Order of two Bloch levels at Γ in a simple cubic lattice with space group Pn3̄m

A particle in the infinite continuum has H = −∇² + V, with

V = C₁ + 1.5 C₂
C₁ = cos(x + y) − cos(x − y) + cyclic
C₂ = cos 3x cos y cos z + cyclic

Lengths are in units of a/2π and energies of (2πħ/a)²/2m, for a cube of side a. Reciprocal vectors G = (h, j, l) have integer entries, and |G|² = h² + j² + l².

At Bloch vector k = (0, 0, 0), sector A is even under (x, y, z) → (z, y, x) and (x + π, −y, z + π), and odd under (−x, y + π, z + π). Sector B is even under (−y + π, −x + π, z) and (x, z, y), and odd under (x + π, y + π, −z). Bound their lowest levels, E_A and E_B, and Δ = E_B − E_A. “+ cyclic” adds the two images, under x → y → z → x, of all the terms before it in its sum.

Bounds are rounded outwards (lower ones down, upper ones up). Percentages and bounds on Δ come from the printed numbers.

Term by term V ≥ −(1×6 + 1.5×3) = −10.5, and subdividing the cell proves V ≥ v = −6.01.

Sector A has symmetrized waves of kinetic energy 1, 2, 3, …, of which 15 are needed.

function | kinetic energy t | mean square
f₁ = cos y | 1 | 1/2
f₂ = sin x cos y sin z | 3 | 1/8
f₃ = cos 2x cos y + cos y cos 2z | 5 | 1/2
f₄ = sin x sin 2y + sin 2y sin z | 5 | 1/2
f₅ = cos x cos 2y cos z | 6 | 1/8
f₆ = sin 2x sin 2z | 8 | 1/4
f₇ = cos 2x sin 2y sin z + sin x sin 2y cos 2z | 9 | 1/4
f₈ = cos 2x cos y cos 2z | 9 | 1/8
f₉ = cos 3x cos z + cos x cos 3z | 10 | 1/2
f₁₀ = sin 2x cos 2y sin 2z | 12 | 1/8
f₁₁ = cos 3x cos 2y cos z + cos x cos 2y cos 3z | 14 | 1/4
f₁₂ = cos x cos 4y cos z | 18 | 1/8
f₁₃ = sin 4x sin 2z + sin 2x sin 4z | 20 | 1/2
f₁₄ = sin 4x cos 2y sin 2z + sin 2x cos 2y sin 4z | 24 | 1/4
f₁₅ = sin 2x cos 4y sin 2z | 24 | 1/8

C₁f₁ = −2 f₂ − f₄
C₂f₁ = (1/2) f₅ + (1/2) f₉ + (1/2) f₁₁ + (1/2) f₁₂
Vf₁ = −2 f₂ − f₄ + 0.75 f₅ + 0.75 f₉ + 0.75 f₁₁ + 0.75 f₁₂
C₁f₂ = −(1/2) f₁ + (1/2) f₃ − (1/2) f₄ + (1/2) f₇ − (1/2) f₈
C₂f₂ = −(1/4) f₆ − (1/8) f₁₀ + (1/8) f₁₃ + (1/8) f₁₄ + (1/8) f₁₅
Vf₂ = −0.5 f₁ + 0.5 f₃ − 0.5 f₄ − 0.375 f₆ + 0.5 f₇ − 0.5 f₈ − 0.1875 f₁₀ + 0.1875 f₁₃ + 0.1875 f₁₄ + 0.1875 f₁₅

So f₁ has energy θ = 1, and squared couplings (after normalization) w₂ = 2²/4 = 1, w₄ = 1² = 1, w₅ = 0.75²/4 = 0.140625, w₉ = 0.75² = 0.5625, w₁₁ = 0.75²/2 = 0.28125 and w₁₂ = 0.75²/4 = 0.140625. Orthogonal to f₁ and f₂, H ≥ t + v ≥ 2 − 6.01 = −4.01. So E = −4.02 is a lower bound if the Schur complement of H − E on f₁ and f₂ is nonnegative. Each other function lowers that by at most the product of its couplings over t + v − E, which leaves 1/2 × [[a, b], [b, c]], with
a = 5.02 − 1/3.01 − 0.140625/4.01 − 0.5625/8.01 − 0.28125/12.01 − 0.140625/16.01 ≥ 4.55
c = 1.755 − 0.5/3.01 − 0.0703125/6.01 − 0.1875/7.01 − (9/1024)/10.01 − (9/256)/18.01 − (27/1024)/22.01 ≥ 1.546
|b| = |−0.5 − 0.5/3.01| ≤ 0.667
As a > 0 and ac ≥ b², E_A ≥ −4.02. From above, f₁ + u f₂ has energy (1 − u + 0.75 u²)/(1 + 0.25 u²), and u = 0.83 gives E_A ≤ 0.59.

Sector B starts at t = 1, 3, 5, …, of which nine are needed.

function | t | mean square
g₁ = sin x + sin y + sin z | 1 | 3/2
g₂ = sin x sin y sin z | 3 | 1/8
g₃ = cos 2x sin y + cos 2x sin z + cyclic | 5 | 3/2
g₄ = sin 2x cos y cos z + cyclic | 6 | 3/8
g₅ = cos 2x cos 2y sin z + cyclic | 9 | 3/8
g₆ = sin 2x sin 2y sin 2z | 12 | 1/8
g₇ = cos 3x sin 2y cos z + cos 3x cos y sin 2z + cyclic | 14 | 3/4
g₈ = sin 4x cos y cos z + cyclic | 18 | 3/8
g₉ = sin 4x sin 2y sin 2z + cyclic | 24 | 3/8

C₁g₁ = −2 g₁ − 6 g₂ + g₃
C₂g₁ = −(1/2) g₄ + (1/2) g₇ + (1/2) g₈
Vg₁ = −2 g₁ − 6 g₂ + g₃ − 0.75 g₄ + 0.75 g₇ + 0.75 g₈
C₁g₂ = −(1/2) g₁ + (1/2) g₃ − (1/2) g₅
C₂g₂ = −(3/8) g₆ + (1/8) g₉
Vg₂ = −0.5 g₁ + 0.5 g₃ − 0.5 g₅ − 0.5625 g₆ + 0.1875 g₉

Here θ = 1 − 2 = −1, and w₂ = 6²/12 = 3, w₃ = 1² = 1, w₄ = 0.75²/4 = 0.140625, w₇ = 0.75²/2 = 0.28125 and w₈ = 0.75²/4 = 0.140625. Keeping g₁ and g₂, with E = −3.07 below 5 − 6.01:
a = 2.07 − 1/2.06 − 0.140625/3.06 − 0.28125/11.06 − 0.140625/15.06 ≥ 1.503
c = 607/1200 − 0.25/2.06 − 0.0625/6.06 − (27/1024)/9.06 − (9/1024)/21.06 ≥ 0.37
|b| = |−0.5 − 0.5/2.06| ≤ 0.743
As a > 0 and ac ≥ b², E_B ≥ −3.07. From above, g₁ + u g₂ has energy (−1 − u + 0.25 u²)/(1 + (1/12) u²), and u = 1.3 gives E_B ≤ −1.64.

So far −3.66 ≤ Δ ≤ 2.38, which leaves the order open. Now let P project on a sector's n functions of least kinetic energy, listed above or not. Ritz's upper bound ignores the rest. Schur's lower bound keeps the couplings to them, but lowers V to −6.01 among them. Aronszajn's lowers W = V + 6.01 ≥ 0 to WP(PWP)⁻¹PW, and also bounds the second level, which Temple's inequality needs.

sector | n | Ritz (upper) | Schur | Aronszajn | Temple | (upper − best lower)/splitting | time
A | 1 | 1.00 | −4.02 | −4.02 | no bound | 244% | 5 ms
A | 3 | 0.59 | −1.96 | −1.55 | no bound | 104% | 5 ms
A | 7 | 0.05 | −0.35 | −0.29 | −1.61 | 17% | 4 ms
A | 17 | −0.113 | −0.151 | −0.149 | −0.372 | 1.7% | 7 ms
A | 40 | −0.1366 | −0.1383 | −0.1383 | −0.1605 | 0.083% | 11 ms
A | 88 | −0.137983 | −0.137999 | −0.137999 | −0.138381 | 0.00078% | 26 ms
B | 1 | −1.00 | −4.12 | −3.50 | no bound | 121% | 5 ms
B | 3 | −2.09 | −2.29 | −2.26 | −2.57 | 8.3% | 5 ms
B | 7 | −2.164 | −2.207 | −2.205 | −2.271 | 2.0% | 5 ms
B | 16 | −2.1942 | −2.1964 | −2.1963 | −2.2047 | 0.10% | 6 ms
B | 36 | −2.1959690 | −2.1959770 | −2.1959769 | −2.1960482 | 0.00038% | 9 ms

Hence −2.0579939 ≤ Δ ≤ −2.0579700, and B is lower. Among all the levels at this k (uncertified), E_A is shared by bands 3 to 5 and E_B is band 2.

First-order perturbation theory gives Δ = −2. Second order gives 1 − 1/2 − 1/4 − 0.140625/5 − 0.5625/9 − 0.28125/13 − 0.140625/17 ≈ 0.129 for A, which is provably too high, by about 13% of |Δ|. For B it gives −1 − 3/2 − 1/4 − 0.140625/5 − 0.28125/13 − 0.140625/17 ≈ −2.808, which is provably too low, by about 30% of |Δ|.

Against E_B ≈ −2.1960, at n = 7 the Ritz value, −2.1648, is 0.0312 too high and the Schur bound, −2.2069, is 0.0109 too low. The omitted part of the state has mean kinetic energy 14 and mean potential −2.6 (uncertified), where the bound assumes −6.01. Giving every omitted function the least of their kinetic energies, 12, makes the Schur bound −2.2195, which multiplies its error by 2.2. Using the floor −10.5 instead makes the Schur bound −2.2419, which multiplies its error by 4.2.